A sum of squares for two coupled anharmonic coordinates

(a) A particle in two dimensions has H = −∇² + V with V = 2x⁴ + x³y/4 + 4x²y² + y⁴ − 4x² (ħ²/2m = 1). E₀ is its lowest energy. Enclose E₀ between a sum of squares and a Gaussian.
(b) As in (a), with V = 2x⁴ + x³y/4 + 4x²y² + 2y⁴ − 4x².
(c) As in (a), with V = 2x⁴ + x³y/4 + 4x²y² + 9y⁴ − 4x².

Bounds are rounded outwards (lower ones down, upper ones up). Gaps and percentages come from the rounded numbers as printed.

(a) For any real vector field W, H = ΣAᵢ†Aᵢ + U with Aᵢ = ∂ᵢ + Wᵢ and U = V + div W − |W|². So E₀ ≥ min U.

W = (x, y) has div W = 2 and |W|² = x² + y², so
  U = 2x⁴ + x³y/4 + 4x²y² + y⁴ − 5x² − y² + 2
    = 2(x² + xy/16 + y²/2 − 5/4)² + (1/2)(−xy/8 + y² + 1/2)² + (127/64)(xy + 12/127)² + y² − 161/127
and E₀ ≥ −161/127 > −1.27.

W = (x/3, 5y/3) has div W = 2 and |W|² = x²/9 + 25y²/9, so
  U = 2x⁴ + x³y/4 + 4x²y² + y⁴ − 37x²/9 − 25y²/9 + 2
    = 2(x² + xy/16 + 11y²/16 − 37/36)² + (7/128)(−11xy/7 + y² + 4/9)² + (31/28)(xy + 14/93)² − 373/2511
and E₀ ≥ −373/2511 > −0.15.

Upper bound. Let ψ² be Gaussian with covariance C = [[α, κ], [κ, β]] and mean 0, so that its kinetic energy is tr C⁻¹/4. Here ⟨V⟩ = 6α² + 3ακ/4 + 4αβ + 8κ² + 3β² − 4α. With α = 1/3, β = 1/3 and κ = 0, E₀ ≤ (3/4 + 3/4) + (2/3 + 4/9 + 1/3 − 4/3) = 29/18 < 1.62.

So −0.15 ≤ E₀ ≤ 1.62, a gap of 52% of the zero-point energy (3.39). Numerically (uncertified) E₀ ≈ 1.390. On the same scale the lower bounds −1.27 and −0.15 miss it by 78% and 45%, and the upper by 6.8%.

(b) W = (x, y) has div W = 2 and |W|² = x² + y², so
  U = 2x⁴ + x³y/4 + 4x²y² + 2y⁴ − 5x² − y² + 2
    = 2(x² + xy/16 + y²/2 − 5/4)² + (3/2)(−xy/24 + y² + 1/6)² + (191/96)(xy + 16/191)² + y² − 451/382
and E₀ ≥ −451/382 > −1.19.

W = (x/2, 2y) has div W = 5/2 and |W|² = x²/4 + 4y², so
  U = 2x⁴ + x³y/4 + 4x²y² + 2y⁴ − 17x²/4 − 4y² + 5/2
    = 2(x² + xy/16 + 7y²/8 − 17/16)² + (15/32)(−7xy/30 + y² − 3/10)² + (7/15)(xy + 3/14)² + 5/28
and E₀ ≥ 5/28 > 0.17.

Upper bound. Here ⟨V⟩ = 6α² + 3ακ/4 + 4αβ + 8κ² + 6β² − 4α. With α = 2/5, β = 1/5 and κ = 0, E₀ ≤ (5/8 + 5/4) + (24/25 + 8/25 + 6/25 − 8/5) = 359/200 < 1.80.

So 0.17 ≤ E₀ ≤ 1.80, a gap of 45% of the zero-point energy (3.59). Numerically (uncertified) E₀ ≈ 1.582. On the same scale the lower bounds −1.19 and 0.17 miss it by 77% and 39%, and the upper by 6.1%.

(c) W = (x, y) has div W = 2 and |W|² = x² + y², so
  U = 2x⁴ + x³y/4 + 4x²y² + 9y⁴ − 5x² − y² + 2
    = 2(x² + xy/16 + y²/4 − 5/4)² + (71/8)(−xy/284 + y² − 3/71)² + (3399/1136)(xy + 16/309)² + y² − 355/309
and E₀ ≥ −355/309 > −1.15.

W = (x/2, 5y/2) has div W = 3 and |W|² = x²/4 + 25y²/4, so
  U = 2x⁴ + x³y/4 + 4x²y² + 9y⁴ − 17x²/4 − 25y²/4 + 3
    = 2(x² + xy/16 + 15y²/16 − 17/16)² + (927/128)(−5xy/309 + y² − 161/927)² + (99/412)(xy + 139/297)² + y²/4 + 1679/3564
and E₀ ≥ 1679/3564 > 0.47.

Upper bound. Here ⟨V⟩ = 6α² + 3ακ/4 + 4αβ + 8κ² + 27β² − 4α. With α = 1/3, β = 1/6 and κ = 0, E₀ ≤ (3/4 + 3/2) + (2/3 + 2/9 + 3/4 − 4/3) = 23/9 < 2.56.

So 0.47 ≤ E₀ ≤ 2.56, a gap of 49% of the zero-point energy (4.29). Numerically (uncertified) E₀ ≈ 2.291. On the same scale the lower bounds −1.15 and 0.47 miss it by 80% and 42%, and the upper by 6.3%.